Superlattice of three kinds of layer, with ε₁, ε₂, ε₃, ε₄, ε₅, ε₆, ε₇ and ε₈

An infinite stack has layers of kinds A, B and C. A bracket is 1 if the layers that end at i match it, forwards or backwards, and 0 otherwise, where a dot matches any layer. The energy is the sum over i of w = ε₁[B] + ε₂[C] + ε₃[AB] + ε₄[AC] + ε₅[BC] + ε₆[ABC] + ε₇[ACB] + ε₈[B.B]. Bound the least energy per layer, E₀, over all sequences, for (ε₁, ε₂, ε₃, ε₄, ε₅, ε₆, ε₇, ε₈) = (−3, −2, −2, −2, 1, 2, 2, 1), (−1, 2, −1, −2, 1, −2, −1, 2) and (−1, 3, 2, −1, −2, −1, 2, 1).

A sequence is a walk v → v′ on 9 states, the last two symbols, and w(x) is the cost of appending x. For any function u, u(v′) − u(v) telescopes, so E₀ ≥ min [w + u(v′) − u(v)] over all steps. Any cycle's mean cost is an upper bound, and the best u reaches the minimum mean cycle.

For (−3, −2, −2, −2, 1, 2, 2, 1), no step is cheaper than appending B to AA, so E₀ ≥ −3 − 2 = −5. Let fₖ(v) = min [w + fₖ₋₁(v′)], with f₀ = 0, be the least cost of k steps from v.

v | w(A) | w(B) | w(C) | f₁ | f₂ | f₃ | f₄
AA | 0 | −5 | −4 | −5 | −8 | −11 | −14
AB | −2 | −3 | 1 | −3 | −6 | −9 | −13
AC | −2 | 0 | −2 | −2 | −7 | −10 | −13
BA | 0 | −4 | −4 | −4 | −7 | −11 | −14
BB | −2 | −2 | −1 | −2 | −6 | −9 | −13
BC | 0 | −1 | −2 | −2 | −5 | −9 | −12
CA | 0 | −5 | −4 | −5 | −8 | −11 | −14
CB | 0 | −3 | −1 | −3 | −5 | −9 | −12
CC | −2 | −2 | −2 | −2 | −7 | −10 | −13

Cutting the walk into free pieces of k steps gives E₀ ≥ min fₖ/k = −5, −4, −11/3, −7/2. Karp's algorithm finds the cycle (ABAC), which gives E₀ ≤ −13/4, leaving gaps of 54%, 23%, 13%, 7.7%. Gaps are relative to the full range of the energy per layer, from the minimum to the maximum mean cycle, 13/4. Take u = min [fₖ + (13/4)k] over k = 0 to 4. Then no excess Δ = w + u(v′) − u(v) + 13/4 is negative:

v | u | Δ(A) | Δ(B) | Δ(C)
AA | −7/4 | 13/4 | 0 | 1/2
AB | 0 | 0 | 1/4 | 17/4
AC | −1/2 | 0 | 15/4 | 5/4
BA | −5/4 | 11/4 | 1/2 | 0
BB | 0 | 0 | 5/4 | 9/4
BC | 0 | 3/2 | 9/4 | 3/4
CA | −7/4 | 13/4 | 0 | 1/2
CB | 0 | 2 | 1/4 | 9/4
CC | −1/2 | 0 | 7/4 | 5/4

Δ vanishes along AC → CA → AB → BA → AC, which repeats (ABAC), so E₀ = (ε₁ + ε₂ + 2ε₃ + 2ε₄)/4 = −13/4. No other cycle ties. A cheapest fault, …(ABAC) ABBAC (ABAC)…, pays 1/4 on AB → BB. Now vary ε₂ alone. As E₀ is concave, certificates at the crossings and limits (not shown) prove the whole table.

a ground state | E₀ | range
(C) | ε₂ | ε₂ ≤ −4
(AC) | (ε₂ − 4)/2 | −4 ≤ ε₂ ≤ −3
(ABAC) | (ε₂ − 11)/4 | −3 ≤ ε₂ ≤ −1
(AB) | −3 | ε₂ ≥ −1

For (−1, 2, −1, −2, 1, −2, −1, 2), no step is cheaper than appending A to BC, so E₀ ≥ −2 − 1 = −3.

v | w(A) | w(B) | w(C) | f₁ | f₂ | f₃ | f₄
AA | 0 | −2 | 0 | −2 | −3 | −4 | −6
AB | −1 | −1 | 1 | −1 | −2 | −4 | −5
AC | −2 | −1 | 2 | −2 | −4 | −5 | −6
BA | 0 | 0 | 0 | 0 | −2 | −4 | −5
BB | −1 | 1 | 3 | −1 | −1 | −3 | −5
BC | −3 | 2 | 2 | −3 | −5 | −6 | −7
CA | 0 | −2 | 0 | −2 | −3 | −4 | −6
CB | −3 | −1 | 3 | −3 | −3 | −5 | −7
CC | −2 | 0 | 2 | −2 | −4 | −5 | −6

So E₀ ≥ min fₖ/k = −3, −5/2, −2, −7/4. Karp's algorithm finds the cycle (ABC), which gives E₀ ≤ −4/3, leaving gaps of 43%, 30%, 17%, 11%. Gaps are relative to the full range, 23/6. Take u = min [fₖ + (4/3)k] over k = 0 to 4. Then no excess Δ = w + u(v′) − u(v) + 4/3 is negative:

v | u | Δ(A) | Δ(B) | Δ(C)
AA | −2/3 | 4/3 | 0 | 2/3
AB | 0 | 1/3 | 1/3 | 0
AC | −4/3 | 0 | 0 | 10/3
BA | 0 | 2/3 | 4/3 | 0
BB | 0 | 1/3 | 7/3 | 2
BC | −7/3 | 0 | 4 | 13/3
CA | −2/3 | 4/3 | 0 | 2/3
CB | −5/3 | 0 | 2 | 11/3
CC | −4/3 | 0 | 1 | 10/3

Δ vanishes along BC → CA → AB → BC, which repeats (ABC), so E₀ = (ε₁ + ε₂ + ε₃ + ε₄ + ε₅ + ε₆ + ε₇)/3 = −4/3. The only other such cycle, (ACB), shares no state with it, so there is no residual entropy. Now vary ε₂ alone.

a ground state | E₀ | range
(C) | ε₂ | ε₂ ≤ −4
(AC) | (ε₂ − 4)/2 | −4 ≤ ε₂ ≤ 0
(ABC) | (ε₂ − 6)/3 | 0 ≤ ε₂ ≤ 3
(AAB) | −1 | ε₂ ≥ 3

For (−1, 3, 2, −1, −2, −1, 2, 1), no step is cheaper than appending B to CC, so E₀ ≥ −1 − 2 = −3.

v | w(A) | w(B) | w(C) | f₁ | f₂ | f₃ | f₄
AA | 0 | 1 | 2 | 0 | 0 | −1 | −2
AB | 2 | −1 | 0 | −1 | −2 | −3 | −3
AC | −1 | −1 | 3 | −1 | −2 | −2 | −3
BA | 0 | 2 | 2 | 0 | 0 | 0 | −1
BB | 2 | 0 | 1 | 0 | −1 | −2 | −2
BC | 1 | −2 | 3 | −2 | −3 | −3 | −4
CA | 0 | 1 | 2 | 0 | 0 | −1 | −2
CB | 1 | −1 | 1 | −1 | −1 | −2 | −3
CC | −1 | −3 | 3 | −3 | −4 | −4 | −5

So E₀ ≥ min fₖ/k = −3, −2, −4/3, −5/4. Karp's algorithm finds the cycle (BBC), which gives E₀ ≤ −2/3, leaving gaps of 64%, 36%, 18%, 16%. Gaps are relative to the full range, 11/3. Take u = min [fₖ + (2/3)k] over k = 0 to 4. Then no excess Δ = w + u(v′) − u(v) + 2/3 is negative:

v | u | Δ(A) | Δ(B) | Δ(C)
AA | 0 | 2/3 | 2/3 | 2
AB | −1 | 11/3 | 2/3 | 0
AC | −2/3 | 1/3 | 0 | 5/3
BA | 0 | 2/3 | 5/3 | 2
BB | 0 | 8/3 | 2/3 | 0
BC | −5/3 | 10/3 | 0 | 8/3
CA | 0 | 2/3 | 2/3 | 2
CB | −1/3 | 2 | 0 | 1/3
CC | −8/3 | 7/3 | 0 | 11/3

Δ vanishes along BC → CB → BB → BC, which repeats (BBC), so E₀ = (2ε₁ + ε₂ + 2ε₅ + ε₈)/3 = −2/3. No other cycle ties. A cheapest fault, …(BBC) BC (BBC)…, pays 1/3 on CB → BC. Now vary ε₃ alone.

a ground state | E₀ | range
(AB) | ε₃ | ε₃ ≤ −3/2
(ABCB) | (2ε₃ − 3)/4 | −3/2 ≤ ε₃ ≤ −1/2
(AABCB) | (2ε₃ − 4)/5 | −1/2 ≤ ε₃ ≤ 1/3
(BBC) | −2/3 | ε₃ ≥ 1/3